A two-dimensional donor in a disc with a magnetic field: local-energy bounds

In effective atomic units, H = ½(−i∇ + A)² − 1/r acts in the 2D continuum region r < 1.5, with ψ = 0 at r = 1.5. The vector potential A_φ = 2r describes a uniform field B = 4. States go as e^(imφ). Bound E, the second level with m = 0, from both sides. Levels are counted within that sector.

Bounds, including intermediate ones, are rounded outwards (lower ones down, upper ones up). Gaps and shortfalls come from the printed numbers.

Here ½(m/r + A_φ)² = 2r². The term 2r² is at least 0. Removing the wall at r = 1.5 lowers every level, to the Coulomb level n = 3/2, so E ≥ −1²/(2·1.5²) ≥ −0.2223. A share 0.54 of the kinetic energy holds −1/r above its level n = 1/2, −2/0.54. The other 0.46 sees the empty cavity, whose second level exceeds 6.771, so E ≥ 0.46·6.771 − 2/0.54 ≥ −0.5891.

Put r = 1.5x and write the radial function as f(x). On 0 < x < 1,
  Hf = [−4x f″ − 4f′ − (12 − 81x³)f]/(18x).
The boundary condition is f(1) = 0. Any such f with one simple node and a bounded local energy e = Hf/f is the second eigenfunction of H − e, with eigenvalue 0, so E lies between the extremes of e. The node is put at x = 4/13. For e to stay finite, f needs f′(0) = −3f(0) (the cusp), f″(1) = −f′(1) and f″(4/13) = −(13/4)f′(4/13).

Degree 5 allows:
  f = (1 − x)(4 − 13x)(4028 + 5035x − 11741x² + 4784x³) = 16112 − 48336x − 80195x² + 284188x³ − 233961x⁴ + 62192x⁵,
  f′ = −48336 − 160390x + 852564x² − 935844x³ + 310960x⁴,
  f″ = −160390 + 1705128x − 2807532x² + 1243840x³,
  18x·Hf = 1863152x − 9268428x² + 12868320x³ − 7326884x⁴ − 7242099x⁵ + 23019228x⁶ − 18950841x⁷ + 5037552x⁸,
  e = (465788 − 337508x + 268860x² + 407835x³ − 951021x⁴ + 387504x⁵)/(72504 + 90630x − 211338x² + 86112x³).
Expand both polynomials in x^j(1 − x)^(5 − j):
j | numerator | denominator | ratio
0 | 465788 | 72504 | 6.42
1 | 1991432 | 453150 | 4.39
2 | 3576708 | 876222 | 4.08
3 | 3847247 | 720918 | 5.34
4 | 1650137 | 263250 | 6.27
5 | 241458 | 37908 | 6.37
The denominators are positive, so f has no other zero and e is a weighted mean of the ratios. Rows 2 and 0, rounded outwards, prove 4.08 ≤ E ≤ 6.43. Subdivision sharpens that to 4.70 ≤ E ≤ 6.43, with e least near x = 0.36.

Degree 7 does better:
  f = (1 − x)(4 − 13x)(340 + 425x − 639x² − 828x³ + 1298x⁴ − 434x⁵) = 1360 − 4080x − 5361x² + 13076x³ + 10961x⁴ − 34566x⁵ + 24252x⁶ − 5642x⁷,
  f′ = −4080 − 10722x + 39228x² + 43844x³ − 172830x⁴ + 145512x⁵ − 39494x⁶,
  f″ = −10722 + 78456x + 131532x² − 691320x³ + 727560x⁴ − 236964x⁵,
  18x·Hf = 134736x − 406404x² − 748256x³ + 2994588x⁴ − 3511737x⁵ + 1873964x⁶ + 955545x⁷ − 2799846x⁸ + 1964412x⁹ − 457002x¹⁰,
  e = (33684 + 41556x − 119924x² + 103913x³ − 46551x⁴ − 67068x⁵ + 105138x⁶ − 35154x⁷)/(6120 + 7650x − 11502x² − 14904x³ + 23364x⁴ − 7812x⁵).
Expand both polynomials in x^j(1 − x)^(7 − j):
j | numerator | denominator | ratio
0 | 33684 | 6120 | 5.504
1 | 277344 | 50490 | 5.493
2 | 836776 | 162918 | 5.136
3 | 1306573 | 256536 | 5.093
4 | 1179921 | 215928 | 5.464
5 | 548221 | 101106 | 5.422
6 | 132505 | 26082 | 5.080
7 | 15594 | 2916 | 5.348
Rows 6 and 0 prove 5.080 ≤ E ≤ 5.504. Subdivision sharpens that to 5.252 ≤ E ≤ 5.504, with e least near x = 0.40.

The next level in the sector is Δ ≈ 9.62 higher. Polynomials that share a numerical solution's node, near x = 0.3093, are fitted to flatten e about its energy. Checked exactly, they give:
degree | lower | upper | gap/Δ | seconds
7 | 5.263 | 5.357 | 0.0098 | 0.01
9 | 5.3126 | 5.3216 | 9.4e-4 | 0.02
11 | 5.31706 | 5.31757 | 5.3e-5 | 0.03
13 | 5.317312 | 5.317331 | 2.0e-6 | 0.04
16 | 5.317321603 | 5.317321633 | 3.1e-9 | 0.06

At E ≈ 5.317 the eigenfunction's series begins 1 − 3x − 3.73x² + 9.22x³ + 5.12x⁴ − 11.9x⁵, and f/1360 begins 1 − 3x − 3.94x² + 9.61x³ + 8.06x⁴ − 25.4x⁵. The printed f of degree 7 has ⟨r⟩ ≈ 0.7840, against 0.7823 for the eigenfunction (both uncertified). Its bounds are 0.026 Δ apart, while its mean energy is only 2.1e-5 Δ below E (from unrounded values). With the node held at 4/13, the fit of degree 16 gives only 5.27 ≤ E ≤ 5.46, a gap of 0.020 Δ. The comparison bounds fall short of the best upper bound by 0.58 Δ (free atom) and 0.61 Δ (shared kinetic energy).

Local-energy bounds on the lowest level at five values of m:
m | lower | upper
1 | 5.1427 | 5.1428
0 | −1.4368 | −1.4367
−1 | 1.1427 | 1.1428
−2 | 2.4209 | 2.4210
−3 | 4.0044 | 4.0045
So E lies above the lowest levels of m = 1, 0, −1, −2 and −3.